Sharing out the kinetic energy in Li₂H₄⁹⁺ as a piece of the simple cubic lattice

Nuclei 1–6, of charges 3, 1, 1, 1, 3, 1, are fixed at (0,0,0), (0,0,1), (0,1,0), (1,0,0), (1,1,0) and (1,1,1), in units of 0.5. An electron in ℝ³, at distances r₁, …, r₆ from them, has H = −½Δ − 3/r₁ − 1/r₂ − 1/r₃ − 1/r₄ − 3/r₅ − 1/r₆ in atomic units. How well do fragments of fewer than 6 nuclei bound its ground energy E from below?

Bounds are rounded outwards (lower ones down, upper ones up). Gaps, and the percentages of them closed, come from the printed bounds.

The point group C₂v makes the sites within {1,5}, {2,6} and {3,4} equivalent. The distances are
site | to 1 | to 2 | to 3 | to 4 | to 5 | to 6
1 | 0 | 0.5 | 0.5 | 0.5 | 0.707 | 0.866
2 | 0.5 | 0 | 0.707 | 0.707 | 0.866 | 0.707
3 | 0.5 | 0.707 | 0 | 0.707 | 0.5 | 0.707

If H is an average of Hamiltonians with charges on fewer sites, E is at least the average of their ground energies, since H's ground state is a trial state for each of these fragments. If each fragment's weight is shared among its images under C₂v, it's enough to match the total charges 6 on {1,5}, 2 on {2,6} and 2 on {3,4}. Single atoms do best with charge 10 each and the weights 3/5, 1/5 and 1/5, which gives E ≥ −50. For more sites, a search with linear programs picks weights, and charges in steps of 0.5. Beyond pairs it skips some sets of sites, favouring the most spread out. Pairs are certified in spheroidal coordinates, larger fragments by Birman–Schwinger.

With nearest-neighbour pairs:
−½Δ − 6/r₁ − 4/r₂ (sites 0.5 apart) ≥ −26.61, weight 1/2
−½Δ − 6/r₁ − 4/r₃ (sites 0.5 apart) ≥ −26.61, weight 1/2
The charges add up: (1/2)(6) + (1/2)(6) = 6 on {1,5}; (1/2)(4) = 2 on {2,6}; (1/2)(4) = 2 on {3,4}. So E ≥ −(1/2)(26.61) − (1/2)(26.61) ≥ −26.61.

With all pairs:
−½Δ − 5/r₁ − 5/r₅ (sites 0.707 apart) ≥ −21.07, weight 2/5
−½Δ − 5/r₁ − 5/r₆ (sites 0.866 apart) ≥ −19.22, weight 2/5
−½Δ − 5/r₃ − 5/r₄ (sites 0.707 apart) ≥ −21.07, weight 1/5
The charges add up: (2/5)(10) + (2/5)(5) = 6 on {1,5}; (2/5)(5) = 2 on {2,6}; (1/5)(10) = 2 on {3,4}. So E ≥ −(2/5)(21.07) − (2/5)(19.22) − (1/5)(21.07) ≥ −20.33.

With triples:
−½Δ − 3.5/r₁ − 2.5/r₂ − 4/r₅ (sites 0.5, 0.707, 0.866 apart) ≥ −17.91, weight 6/11
−½Δ − 3.5/r₁ − 2/r₃ − 3.5/r₅ (sites 0.5, 0.707, 0.5 apart) ≥ −16.92, weight 3/11
−½Δ − 3.5/r₂ − 4/r₃ − 4/r₄ (sites 0.707, 0.707, 0.707 apart) ≥ −20.90, weight 2/11
The charges add up: (6/11)(7.5) + (3/11)(7) = 6 on {1,5}; (6/11)(2.5) + (2/11)(3.5) = 2 on {2,6}; (3/11)(2) + (2/11)(8) = 2 on {3,4}. So E ≥ −(6/11)(17.91) − (3/11)(16.92) − (2/11)(20.90) ≥ −18.19.

With quadruples:
−½Δ − 2.5/r₁ − 2.5/r₂ − 1.5/r₃ − 3.5/r₅ (sites 0.5, 0.5, 0.707, 0.707, 0.866, 0.5 apart) ≥ −17.30, weight 4/5
−½Δ − 3/r₁ − 2/r₃ − 2/r₄ − 3/r₅ (sites 0.5, 0.5, 0.707, 0.707, 0.5, 0.5 apart) ≥ −18.60, weight 1/5
The charges add up: (4/5)(6) + (1/5)(6) = 6 on {1,5}; (4/5)(2.5) = 2 on {2,6}; (4/5)(1.5) + (1/5)(4) = 2 on {3,4}. So E ≥ −(4/5)(17.30) − (1/5)(18.60) ≥ −17.56.

All 6 nuclei together, with 12 Sturmian shells each, give −17.205 ≤ E ≤ −17.186 in 1.1 s. Gaps are measured from −17.186.
fragments | site sets tried | lower | gap/(−E) | previous gap closed | added time
atoms | 3 | −50 | 191% | – | –
nearest-neighbour pairs | 2 | −26.61 | 55% | 71% | 0.2 s
all pairs | 7 | −20.33 | 18% | 67% | 0.2 s
triples | 7 | −18.19 | 5.8% | 68% | 8.1 s
quadruples | 7 | −17.56 | 2.2% | 63% | 14 s

By weight, the chosen pairs are 0.771 apart, against 0.645 over all 15 pairs. Searching again without one pair and its equivalents takes −20.33 to −24.59 for {1,5}, −21.07 for {1,6} and −21.07 for {3,4}. The pair bound lets each fragment choose its own state, with these uncertified moments:
state | ⟨−½Δ⟩ | ⟨1/r⟩ at 1,5 | ⟨1/r⟩ at 2,6 | ⟨1/r⟩ at 3,4
{1,5}, charges 5, 5 | 11.2 | 3.23 | – | –
{1,6}, charges 5, 5 | 10.9 | 3.01 | 3.01 | –
{3,4}, charges 5, 5 | 11.2 | – | – | 3.23
all 6 | 6.1 | 2.58 | 1.69 | 2.23
On average they pay 11.1 of kinetic energy for 31.4 of attraction, where the real state pays 6.1 for 23.3.